Temple and Schur bounds for Fe₄ as a square

All 4 sites are Fe³⁺ (s = 5/2). H = Σ J Sᵢ·Sⱼ over 4 bonds (model values, cm⁻¹):
J = 10 on 1–4, 3–4
J = 9 on 2–3
J = 8 on 1–2
Bound E(S), the lowest energy of total spin S, and find the ground state's spin.

Bounds are rounded outwards (lower ones down, upper ones up), and the squared elements w and the terms of Schur's sum are rounded up. Errors and differences come from the printed numbers.

With S(…) summing spins, H is H₀ = 9 S(1,3)·S(2,4) plus V = −S₁·S₂ + S₁·S₄ + S₃·S₄. If S(1,3) and S(2,4) have spins a and b, H₀ has Kambe's levels ε = −4.5 a(a+1) − 4.5 b(b+1) + 4.5 S(S+1). Piece by piece,
  S₄·S(1,3) ≥ −(5/2)×(5 + 1) = −15
  −S₁·S₂ ≥ −(5/2)×(5/2) = −6.25
So V ≥ −15 − 6.25 = −21.25.

By Weyl, a sector's nth level is at least its nth ε − 21.25; ρ is this bound for n = 2. Its first Kambe state has ⟨H⟩ = η ≥ E, where each bond of V adds J × projection factors × the dot product of the groups it joins. V's squared elements w to other states follow from 6j symbols, and only nonzero ones are listed. Temple gives E ≥ η − Σw/(ρ − η) if η < ρ. The Schur complement gives E ≥ L if L < ρ and Σ w/(ε − 21.25 − L) ≤ η − L.

S = 0, 6 multiplets: (a, b) = (5, 5) at ε = −270, (4, 4) at −180, (3, 3) at −108, (2, 2) at −54, …
  η = −270 − 1×(1/2)×(1/2)×(−30) + 1×(1/2)×(1/2)×(−30) + 1×(1/2)×(1/2)×(−30) = −277.5, and ρ = −201.25.
  To (4, 4) at −180: w = (−1 − 1 + 1)²×275/144 < 1.9098
  Temple: E ≥ −277.5 − 1.9098/76.25 ≥ −277.5251.
  Schur: L = −277.5251 works, as 1.9098/76.2751 ≤ 0.025039 ≤ 0.0251.

S = 1, 15 multiplets: (a, b) = (5, 5) at ε = −261, (4, 5) at −216, (5, 4) at −216, (4, 4) at −171, …
  η = −261 − 1×(1/2)×(1/2)×(−29) + 1×(1/2)×(1/2)×(−29) + 1×(1/2)×(1/2)×(−29) = −268.25, and ρ = −237.25.
  To (4, 5) at −216: w = (−1 + 1 − 1)²×3/8 = 0.375
  To (5, 4) at −216: w = (−1 − 1 − 1)²×3/8 = 3.375
  To (4, 4) at −171: w = (−1 − 1 + 1)²×11/6 < 1.8334
  Temple: E ≥ −268.25 − 5.5834/31 ≥ −268.4302.
  Schur: L = −268.3945 works, as 0.375/31.1445 + 3.375/31.1445 + 1.8334/76.1445 ≤ 0.012041 + 0.108366 + 0.024078 = 0.144485 ≤ 0.1445.

Diagonalization certifies −277.5206496 ≤ E(0) ≤ −277.5206495. Errors from that upper end, relative to η − E ≈ −277.5 + 277.5206495 = 0.0206495, with Schur and Ritz keeping the lowest Kambe states exactly:
  Weyl: ≥ −291.25 (66488%)
  Temple: ≥ −277.5251 (22%)
  1 state: ≥ −277.5251 (22%), ≤ −277.5 (100%)
  2 states: ≥ −277.5206506 (<0.01%), ≤ −277.5206410 (0.041%)
Second-order perturbation theory, −277.5 − 1.9098/90 ≈ −277.52122, is too low by 2.8% of η − E.

For other spins Weyl gives E(2) ≥ −264.25 from (5, 5), E(3) ≥ −237.25 from (5, 5), E(4) ≥ −201.25 from (5, 5), and no less for the rest. So S = 0 is lowest, by between −268.3945 + 277.5206495 = 9.1261495 and −268.25 + 277.5206496 = 9.2706496 cm⁻¹.